The vertical singlet–triplet gap of HSO⁺, by partitioning

HSO⁺ lies in the yz plane, with z pointing from S to O and H on the +y side. It has S–H = 1.40 Å, S–O = 1.46 Å and ∠HSO = 104°. Ĥ is the Coulomb Hamiltonian of 12 electrons (12 more are frozen) in 9 orbitals: 6a′² 7a′² 8a′² 9a′² 2a″² 10a′² of Hartree–Fock (RHF) in cc-pVDZ, and the 3 virtual combinations closest to the STO-3G space. Its rounded integrals define a finite-basis problem, not the continuum one. Energies are in mEh, with totals counted from E(RHF) = −472.547 Eh. The Fock levels are 6a′ −1761 (70% on O), 7a′ −1249 (60% on S), 8a′ −998 (54% on O), 9a′ −940 (65% on O), 2a″ −864 (54% on O), 10a′ −779 (43% on O), 3a″ −258 (54% on S), 11a′ 36 (51% on H) and 12a′ 135 (60% on S). Percentages are uncertified weights of orbitals on atoms and, below, of vectors in excitations i → a of the RHF determinant (only the largest are listed). The active orbitals are then relaxed to minimize the mean energy of the two states below (CASSCF), and keep their names.

Bound G = E(triplet) − E(singlet) between the lowest states of each spin in these orbitals (labels in Cs), from growing sets of perturbatively selected configurations. Bounds are rounded outwards. Widths are taken from the printed bounds; other table entries, intermediate steps and diagnostics use unrounded values.

As an exception, the bounds on G come from the printed bounds on the two energies. The Ritz bound U is rounded up.

Each set starts from the heaviest configuration in its spin's lowest state, as found by an untimed diagonalization. The kept configurations give a Ritz bound U, with residual r. Replacing Ĥ's block among the others by anything smaller gives a lower bound, as a small Schur complement. Two choices are a flat floor q, and a scaled diagonal U + κ(D − U), with D each configuration's mean energy. The best q and κ are found from that whole block, and proved by Cholesky factorizations. For small r, the scaled bound is usually about U − e₂/κ, where e₂ = Σr²/(D − U) is the second-order correction.

The singlet (1316 ¹A′ states) starts from RHF's occupations. Its largest second-order terms are 55.8 (2a″² → 3a″²), 35.6 (9a′ 2a″ → 3a″ 12a′) and 22.2 (2a″ 10a′ → 3a″ 11a′). With a residual norm of 501.59 and q = 90, the flat bound is 49.21 − √(40.79² + 501.59²) ≈ −454.1.
kept | ms | U | ‖r‖ | q | flat bound | e₂ | κ | scaled bound | state that limits κ
1 | 820 | 8.5 | 502 | 90 | −454.1 | 222 | 0.23 | −365.8 | 79% 10a′² → 3a″²
6 | 860 | −63.5 | 358 | 90 | −363.9 | 74.8 | 0.35 | −233.7 | 75% 10a′² → 3a″²
24 | 880 | −97.2 | 268 | 249 | −283.9 | 34.1 | 0.52 | −163.7 | 47% 9a′ 10a′ → 3a″²
88 | 1000 | −123.8 | 131 | 279 | −230.2 | 6.44 | 0.58 | −136.2 | 68% 9a′ 10a′ → 3a″²
243 | 1200 | −128.3 | 69.8 | 850 | −134.1 | 1.59 | 0.71 | −130.8 | 23% 7a′ 8a′ 10a′ → 3a″² 12a′
593 | 2700 | −129.65 | 26.2 | 971 | −130.34 | 0.191 | 0.77 | −129.91 | 14% 9a′ 10a′² → 3a″² 12a′
With 243 kept, the scaled bound is 0.96 under the uncertified −129.840, and the flat one 4.3.

The triplet (1722 ³A″ states) starts from 10a′ → 3a″. Its largest second-order terms are 25.4 (8a′ → 3a″), 21.2 (8a′ 2a″ → 3a″²) and 19.0 (8a′ 9a′ → 3a″ 12a′). With a residual norm of 465.60 and q = 65, the flat bound is 63.49 − √(1.51² + 465.60²) ≈ −402.2.
kept | ms | U | ‖r‖ | q | flat bound | e₂ | κ | scaled bound | state that limits κ
1 | 4200 | 62.0 | 466 | 65 | −402.2 | 230 | 0.01 | −397.0 | 84% 9a′ → 3a″
8 | 3500 | −1.9 | 348 | 187 | −306.5 | 77.8 | 0.42 | −173.9 | 79% 2a″ 10a′ → 3a″²
29 | 2400 | −30.6 | 282 | 396 | −174.8 | 41.7 | 0.58 | −99.6 | 64% 7a′ → 3a″
105 | 2400 | −53.8 | 181 | 412 | −123.8 | 15.7 | 0.62 | −79.6 | 69% 7a′ → 3a″
306 | 2400 | −67.6 | 82.3 | 507 | −81.8 | 2.41 | 0.69 | −71.4 | 47% 2a″ → 12a′
776 | 4200 | −69.75 | 26.2 | 916 | −70.51 | 0.205 | 0.79 | −70.03 | 8.6% 8a′ 2a″ → 11a′ 12a′
With 306 kept, the scaled bound is 1.4 under the uncertified −69.961, and the flat one 12. Plain U − e₂ is no bound: with 105 kept it gives −69.5, above that −69.961. Ignoring the signs outside the kept 306, as Gershgorin's discs do, would cut κ from 0.69 to −0.51.

Factorizations show that no other symmetry of either spin in this space falls below its bound. Row by row, with the better lower bound, G lies in [−405.5, 427.8], [−110.4, 231.8], [−2.4, 133.1], [44.2, 82.4], [56.9, 63.2] and [59.62, 60.16]. The last is [1.622, 1.638] eV, with a width of 0.90% of the uncertified |G| = 59.88 mEh. In this space the singlet is lower, as row 4 is the first to show.

Varying ∠HSO, with new orbitals and about 45% kept:
∠HSO | singlet | energy | triplet | energy | G
104° | ¹A′, 91% RHF's occupations | [−129.91, −129.65] | ³A″, 86% 10a′ → 3a″ | [−70.03, −69.75] | [59.62, 60.16]
110° | ¹A′, 90% RHF's occupations | [−128.67, −128.36] | ³A″, 86% 10a′ → 3a″ | [−69.36, −68.97] | [59.00, 59.70]
130° | ¹A′, 90% RHF's occupations | [−103.07, −102.66] | ³A″, 88% 10a′ → 3a″ | [−57.68, −57.06] | [44.98, 46.01]
150° | ¹A′, 88% RHF's occupations | [−50.01, −49.47] | ³A″, 88% 10a′ → 3a″ | [−33.86, −33.21] | [15.61, 16.80]
170° | ¹A′, 79% RHF's occupations | [22.43, 23.28] | ³A″, 83% 10a′ → 3a″ | [1.41, 2.15] | [−21.87, −20.28]

So G has opposite signs at 150° and 170°.